Local energies for the spin-1/2 XXZ model on a graph of five sites and eight bonds

The bonds ⟨ij⟩ are 1–2, 1–3, 2–3, 2–4, 2–5, 3–4, 3–5, 4–5. H = Σ J [Δ SᵢᶻSⱼᶻ − SᵢˣSⱼˣ − SᵢʸSⱼʸ], in the sector whose total Sᶻ is N below its maximum. Enclose the lowest eigenvalue E₀ for
  (a) N = 2; J = 4; Δ = 2
  (b) N = 2; J = 4; Δ = 1
  (c) N = 2; J = 4; Δ = 4

Bounds are rounded outwards (lower ones down, upper ones up). Percentages come from the rounded numbers as printed.

(a) No off-diagonal element is positive, so by Perron–Frobenius some ground state is nonnegative and has every symmetry. Up to the site permutations (2 3) and (4 5), the amplitudes (with their weights) are ψ₁ on ↓↓↑↑↑ (2), ψ₂ on ↓↑↑↓↑ (2), ψ₃ on ↑↓↓↑↑ (1), ψ₄ on ↑↓↑↓↑ (4), ψ₅ on ↑↑↑↓↓ (1). The weight w counts the configurations that share an amplitude. H is symmetric for the squared norm Σ wψ², and ⟨H⟩ = Σ wψ(Hψ)/Σ wψ². On the amplitudes, H acts as
  (Hψ)₁ = −2ψ₁ − 4ψ₂ − 2ψ₃
  (Hψ)₂ = −4ψ₁ − 6ψ₂ − 4ψ₄
  (Hψ)₃ = −4ψ₁ − 8ψ₃ − 8ψ₄
  (Hψ)₄ = −2ψ₂ − 2ψ₃ − 8ψ₄ − 2ψ₅
  (Hψ)₅ = −8ψ₄
The row sums are −8, −14, −20, −14, −8, so E₀ ≥ −20 (Gershgorin).

For any positive ψ, the lowest level is a weighted average of the entry-by-entry ratios Hψ/ψ, as the overlap of ψ with that nonnegative ground state shows. So the least ratio is a lower bound (Barta), while ⟨H⟩ is an upper bound. ψ = (2, 3, 5, 3, 2) gives Hψ = (−26, −38, −72, −44, −24), with ratios of about −13, −12.67, −14.4, −14.67, −12. The least gives E₀ ≥ −44/3 ≥ −14.6667, and ⟨H⟩ = (−104 − 228 − 360 − 528 − 48)/(8 + 18 + 25 + 36 + 4) = −1268/91 ≤ −13.9340.

ψ = (6, 8, 17, 10, 6) gives Hψ = (−78, −112, −240, −142, −80), with ratios of about −13, −14, −14.12, −14.2, −13.33. The least gives E₀ ≥ −71/5 = −14.2, and ⟨H⟩ = (−936 − 1792 − 4080 − 5680 − 480)/(72 + 128 + 289 + 400 + 36) ≤ −14.0194.

ψ = (23, 33, 72, 43, 25) gives Hψ = (−322, −462, −1012, −604, −344), with ratios of about −14, −14, −14.06, −14.05, −13.76. The least gives E₀ ≥ −253/18 ≥ −14.0556, and ⟨H⟩ = (−14812 − 30492 − 72864 − 103888 − 8600)/(1058 + 2178 + 5184 + 7396 + 625) ≤ −14.0293.

Hence −14.0556 ≤ E₀ ≤ −14.0293, a gap of 0.44% of the trial energy's depth below the best unsymmetrized configuration (at −8). Numerically (uncertified) E₀ ≈ −14.0296, so the lower bound has 99% of the slack.

(b) Now
  (Hψ)₁ = −2ψ₁ − 4ψ₂ − 2ψ₃
  (Hψ)₂ = −4ψ₁ − 4ψ₂ − 4ψ₄
  (Hψ)₃ = −4ψ₁ − 4ψ₃ − 8ψ₄
  (Hψ)₄ = −2ψ₂ − 2ψ₃ − 6ψ₄ − 2ψ₅
  (Hψ)₅ = −8ψ₄
The row sums are −8, −12, −16, −12, −8, so E₀ ≥ −16.

ψ = (2, 3, 4, 3, 2) gives Hψ = (−24, −32, −48, −36, −24), with ratios of about −12, −10.67, −12, −12, −12. The least gives E₀ ≥ −12, and ⟨H⟩ = (−96 − 192 − 192 − 432 − 48)/(8 + 18 + 16 + 36 + 4) = −480/41 ≤ −11.7073.

ψ = (9, 12, 19, 14, 10) gives Hψ = (−104, −140, −224, −166, −112), with ratios of about −11.56, −11.67, −11.79, −11.86, −11.2. The least gives E₀ ≥ −83/7 ≥ −11.8572, and ⟨H⟩ = (−1872 − 3360 − 4256 − 9296 − 1120)/(162 + 288 + 361 + 784 + 100) ≤ −11.7427.

ψ = (32, 43, 69, 51, 35) gives Hψ = (−374, −504, −812, −600, −408), with ratios of about −11.69, −11.72, −11.77, −11.76, −11.66. The least gives E₀ ≥ −812/69 ≥ −11.7682, and ⟨H⟩ = (−23936 − 43344 − 56028 − 122400 − 14280)/(2048 + 3698 + 4761 + 10404 + 1225) ≤ −11.7450.

Hence −11.7682 ≤ E₀ ≤ −11.7450, a gap of 0.30% of the trial energy's depth below the best unsymmetrized configuration (at −4). Numerically E₀ ≈ −11.7451, so the lower bound has over 99% of the slack.

(c) Now
  (Hψ)₁ = −2ψ₁ − 4ψ₂ − 2ψ₃
  (Hψ)₂ = −4ψ₁ − 10ψ₂ − 4ψ₄
  (Hψ)₃ = −4ψ₁ − 16ψ₃ − 8ψ₄
  (Hψ)₄ = −2ψ₂ − 2ψ₃ − 12ψ₄ − 2ψ₅
  (Hψ)₅ = −8ψ₄
The row sums are −8, −18, −28, −18, −8, so E₀ ≥ −28.

ψ = (1, 2, 5, 2, 1) gives Hψ = (−20, −32, −100, −40, −16), with ratios −20, −16, −20, −20, −16. The least gives E₀ ≥ −20, and ⟨H⟩ = (−40 − 128 − 500 − 320 − 16)/(2 + 8 + 25 + 16 + 1) = −251/13 ≤ −19.3076.

ψ = (3, 4, 16, 6, 3) gives Hψ = (−54, −76, −316, −118, −48), with ratios of about −18, −19, −19.75, −19.67, −16. The least gives E₀ ≥ −79/4 = −19.75, and ⟨H⟩ = (−324 − 608 − 5056 − 2832 − 144)/(18 + 32 + 256 + 144 + 9) = −332/17 ≤ −19.5294.

ψ = (14, 19, 85, 31, 13) gives Hψ = (−274, −370, −1664, −606, −248), with ratios of about −19.57, −19.47, −19.58, −19.55, −19.08. The least gives E₀ ≥ −1664/85 ≥ −19.5765, and ⟨H⟩ = (−7672 − 14060 − 141440 − 75144 − 3224)/(392 + 722 + 7225 + 3844 + 169) ≤ −19.5547.

Hence −19.5765 ≤ E₀ ≤ −19.5547, a gap of 0.61% of the trial energy's depth below the best unsymmetrized configuration (at −16). Numerically E₀ ≈ −19.5550, so the lower bound has 99% of the slack.